Spectral gap of a quantum graph with 14 vertices and 17 wires

The wires are AB, AC, BD, CF, CL, DF, EM, FH, FI, GJ, HN, IJ of length 1; AK, BH, DE, EG, GI of length 2. The Hamiltonian is −d²/dx², with ψ continuous and outgoing slopes that add up to zero at each vertex, so λ₁ = 0. Bound the gap λ₂. How far does it rise when two vertices are merged?

Bounds are rounded outwards (lower ones down, upper ones up). Percentages and ratios come from the printed bounds.

Cutting AK, CL, EM or HN disconnects the graph, so rearrangement compares it only with an interval of the same length 22 (Nicaise): λ₂ ≥ π²/484 ≥ 0.0203.

From above, take ψ linear on each wire, with A = 8, B = 5, C = 6, D = 1, E = −8, F = 2, G = −9, H = 4, I = −5, J = −8, K = 12, L = 7, M = −9, N = 4.

wire | ℓ | ∫ψ′² | ∫ψ | ∫ψ²
AB | 1 | 9 | 13/2 | 43
AC | 1 | 4 | 7 | 148/3
AK | 2 | 8 | 20 | 608/3
BD | 1 | 16 | 3 | 31/3
BH | 2 | 1/2 | 9 | 122/3
CF | 1 | 16 | 4 | 52/3
CL | 1 | 1 | 13/2 | 127/3
DE | 2 | 81/2 | −7 | 38
DF | 1 | 1 | 3/2 | 7/3
EG | 2 | 1/2 | −17 | 434/3
EM | 1 | 1 | −17/2 | 217/3
FH | 1 | 4 | 3 | 28/3
FI | 1 | 49 | −3/2 | 19/3
GI | 2 | 8 | −14 | 302/3
GJ | 1 | 1 | −17/2 | 217/3
HN | 1 | 0 | 4 | 16
IJ | 1 | 9 | −13/2 | 43
all | 22 | 337/2 | 3/2 | 2732/3

With its mean removed, λ₂ ≤ (337/2)/(2732/3 − (3/2)²/22) = 44484/240389 ≤ 0.1851.

On all such functions, ∫ψ′² − 0.18∫ψ² has the diagonal (2.26, 2.26, 2.82, 2.26, 1.7, 3.76, 1.7, 2.26, 2.26, 1.88, 0.38, 0.94, 0.94, 0.94) and the off-diagonals −1.03 for ℓ = 1 and −0.56 for ℓ = 2. Of its pivots 2.26, 1.79, 2.23, 1.63, 1.51, 2.36, 1.48, 1.19, 1.19, −0.757, 0.204, 0.591, 0.171, 0.136, one is negative, so these functions' gap exceeds 0.18. The rest of a general ψ vanishes at the vertices, adds its energy without a cross term, and costs at least π²/4. By Cauchy–Schwarz, 1/λ₂ ≤ 1/0.18 + 4/π², so λ₂ ≥ 0.1677. Dividing the wires into equal elements, the same two arguments give:

length | nodes | lower | upper | width/upper | time
1 | 19 | 0.1758 | 0.1791 | 1.8% | 8 ms
1/2 | 41 | 0.17629 | 0.17709 | 0.45% | 3 ms
1/4 | 85 | 0.17640 | 0.17660 | 0.11% | 8 ms
1/8 | 173 | 0.176426 | 0.176476 | 0.028% | 30 ms

On a wire of length ℓ, a solution of energy k² is fixed by its end values, which allows an exact count. The number of levels below k² is Σ⌊kℓ/π⌋ plus the number of negative Gaussian pivots of the vertex matrix with diagonal Σ cot kℓ and off-diagonals −1/sin kℓ.

Here every kℓ is below π, so only the pivots count.

k | pivots, A to N | count
0.42004 | 5.37, 4.26, 5.30, 3.88, 3.57, 5.62, 3.50, 2.80, 2.79, −1.96, 0.454, 1.35, 0.327, 0.00021 | 1
0.42005 | 5.37, 4.26, 5.30, 3.88, 3.57, 5.62, 3.50, 2.80, 2.79, −1.96, 0.453, 1.35, 0.327, −0.00082 | 2

The count alone gives 0.1764336 ≤ λ₂ ≤ 0.1764421, and its lower bound is 8.7 times the first one.

Merging is one constraint, so the new gap lies between λ₂ and λ₃. The same count gives λ₃ ≤ 0.4039, and is repeated for seven of the 91 pairs, starting where the trial ψ differs most.

merged | trial ψ at its vertices | new λ₂ ≥ | new λ₂ ≤ | change of midpoint
G with K | −9, 12 | 0.29497 | 0.29498 | +67%
E with L | −8, 7 | 0.24181 | 0.24183 | +37%
E with H | −8, 4 | 0.22973 | 0.22974 | +30%
F with J | 2, −8 | 0.24341 | 0.24342 | +38%
D with I | 1, −5 | 0.20084 | 0.20085 | +14%
B with F | 5, 2 | 0.19058 | 0.19059 | +8.0%
A with L | 8, 7 | 0.17771 | 0.17773 | +0.73%

Among these, the largest rise is 67%, for G with K.